TM gap above band 1 of a hexagonal photonic crystal of round rods, with plane group p3

Light in the plane of an infinite crystal obeys −∇²E = (2πν)² εE, for the field perpendicular to the plane, where ν is 1 over the vacuum wavelength. The cell is spanned by two unit vectors 120° apart. With centres in fractional coordinates, ε = 12 in a disc of radius 0.05 centred at (0, 0); ε = 12 in discs of radius 0.11 centred at (1/2, 0.05), (0.55, 1/2) and (0.95, 0.45); and ε = 1 elsewhere. Bound max ν₁(k) and min ν₂(k) over the Brillouin zone.

Bounds, including that on |k|, are rounded outwards (lower ones down, upper ones up). So are the percentages that bound gap/midgap, which come from the printed bounds on ν.

Wave vectors are listed in the reciprocal basis, so exp(2πi G·r) is periodic for integers G = (h, j), and |G|² = (4/3)[h² + hj + j²]. The discs fill f = π×0.05²/(√3/2) ≈ 0.009069 and 3×π×0.11²/(√3/2) ≈ 0.1317 of the cell. So ε has mean 2.548 and Fourier coefficients 11 × Σ f F S, where F = 2J₁(x)/x at x = 2π|G| × radius, and S is the mean of exp(−2πi G·r) over the centres. These are the first few, with each entry calculated from unrounded values:

G | G² | x | F | S | coefficient
(1, 0) | 4/3 | 0.36, 0.80 | 0.984, 0.922 | 1, −0.333 + 0.206i | −0.347 + 0.275i
(1, 1) | 4 | 0.63, 1.38 | 0.951, 0.779 | 1, −0.270 − 0.196i | −0.210 − 0.221i
(2, 0) | 16/3 | 0.73, 1.60 | 0.936, 0.714 | 1, 0.873 | 0.995
(1, 2) | 28/3 | 0.96, 2.11 | 0.889, 0.537 | 1, −0.391 + 0.569i | −0.215 + 0.442i
(2, 1) | 28/3 | 0.96, 2.11 | 0.889, 0.537 | 1, −0.149 − 0.177i | −0.027 − 0.138i
(3, 0) | 12 | 1.09, 2.39 | 0.859, 0.436 | 1, −0.333 + 0.539i | −0.125 + 0.340i
(2, 2) | 16 | 1.26, 2.76 | 0.815, 0.305 | 1, 0.642 − 0.075i | 0.365 − 0.033i

Write [g] for a function's matrix in the kept plane waves. Ritz's method, with [ε], gives upper bounds. By Cauchy–Schwarz, multiplication by a positive g is at least the operator that is [1/g]⁻¹ on those waves and 0 on the rest. Apply that to g = c − ε, with a constant c > 12. The omitted waves then decouple and see ε = c. So replacing [ε] by c − [1/g]⁻¹ gives lower bounds, so long as each omitted wave has |k + G|² ≥ cν².

For example, at k = (1/2, 0) keep the two waves with |k + G|² = 1/3, the next having 1. The better standing wave puts 0.1408 + 0.0403 of its square in the discs, so its Ritz value is ν² ≈ (1/3)/(0.1811×12 + 0.8189×1), and ν₁ ≤ 0.334. For ν = 0.243, c ≈ 16.94, and the replacement's larger eigenvalue is c − 1/(0.1811×0.20243 + 0.8189×0.062735) ≈ 5.581, at most |k|²/ν² ≈ 5.645. So ν₁ ≥ 0.243 there.

Symmetry and time reversal leave 1/6 of the zone, a triangle with corners Γ = (0, 0), K′ = (2/3, −1/3) and K = (1/3, 1/3). There |k| ≤ 0.667, so c = (least omitted |G| − 0.667)²/0.54², rounded down, serves up to ν = 0.54. Where a coarse search puts the edges:

waves | next G² | c | ν₁ at K′ | ν₂ at M = (1/2, 0) | time
13 | 16/3 | 9.25 | ≤ 0.355, no lower bound | ≤ 0.380, no lower bound | 5 ms
43 | 52/3 | 41.9 | [0.3367, 0.3444] | [0.3590, 0.3680] | 17 ms
121 | 48 | 134 | [0.3422, 0.3438] | [0.3654, 0.3670] | 0.1 s
349 | 388/3 | 393 | [0.34327, 0.34356] | [0.36646, 0.36675] | 1.4 s

With 349 waves, the symmetry points and corners have:

k | vacuum ν² | ν₁ | ν₂
Γ | 0, 4/3 (×6) | [0.000, 0.001] | [0.500, 0.501]
M = (1/2, 0) | 1/3 (×2) | [0.315, 0.316] | [0.366, 0.367]
K′ | 4/9 (×3) | [0.343, 0.344] | [0.389, 0.390]

The quadratic form is convex in k. So on a triangle, the top Ritz value in the centre's lowest state is greatest at a corner, and bounds ν₁ from above. Five triangles give ν₁ ≤ 0.3809:

corners | its ν there
Γ, (1/3, −1/6), (1/6, 1/6) | 0.0149, 0.2063, 0.2063
(1/6, 1/6), (1/3, −1/6), (1/3, 1/12) | 0.2042, 0.2043, 0.2668
(1/6, 1/6), (1/3, 1/12), (1/4, 1/4) | 0.2065, 0.2645, 0.2970
(1/4, 1/4), (1/3, 1/12), K | 0.2955, 0.2704, 0.3714
(1/3, −1/6), K′, K | 0.2193, 0.3798, 0.3809

For ν₂, take the lower-bound form, replace it by its tangent in k at the centre, and add a large penalty, of rank one, on its own lowest state there. The least eigenvalue is then at most ν₂², and concave in k, so it's least at a corner. Five triangles give ν₂ ≥ 0.3373, as the worst cell keeps the better bound that the same test gave on a larger cell, from which it was cut:

corners | its ν there | bound kept from a larger cell
Γ, (1/3, −1/6), (1/6, 1/6) | 0.4944, 0.4439, 0.4439 | –
(1/6, 1/6), (1/3, −1/6), K | 0.4496, 0.4316, 0.3384 | –
(1/3, −1/6), (1/2, −1/4), (1/2, 0) | 0.4468, 0.4074, 0.3325 | 0.3373 on (1/3, −1/6), K′, (1/2, 0)
(1/3, −1/6), (1/2, 0), K | 0.4289, 0.3485, 0.3414 | –
(1/2, −1/4), K′, (1/2, 0) | 0.4036, 0.3727, 0.3418 | –

Now bisect the worst cell repeatedly, each half keeping its parent's bound if that is better.

triangles | max ν₁ ≤ | min ν₂ ≥ | gap/midgap ≥ | time
1 + 1 | 0.3949 | 0.3108 | not proved | 0.7 s
5 + 5 | 0.3809 | 0.3373 | not proved | 3.9 s
20 + 20 | 0.3471 | 0.3597 | 3.5% | 14 s
80 + 80 | 0.3436 | 0.3664 | 6.4% | 49 s

So 0.3436 < ν < 0.3664 has no TM mode. Conversely ν₁ ≥ 0.34327 at K′ and ν₂ ≤ 0.36675 at M = (1/2, 0), which encloses both edges and limits the ratio to 6.7%. Before rounding, the cutoff's uncertainty in those two levels makes up nearly all of the enclosures' combined width. Those two Ritz states hold 83% and 72% of their electric energy where ε = 12.

TE modes fill this gap: band 1 runs from 0 at Γ to above 0.539 at K′.

With 151 waves and other sizes:

radius | max ν₁ | min ν₂
0.035, 0.095 | [0.374, 0.377] | [0.398, 0.401]
0.045, 0.105 | [0.352, 0.355] | [0.375, 0.378]
0.055, 0.115 | [0.332, 0.334] | [0.355, 0.357]
0.065, 0.125 | [0.314, 0.316] | [0.336, 0.338]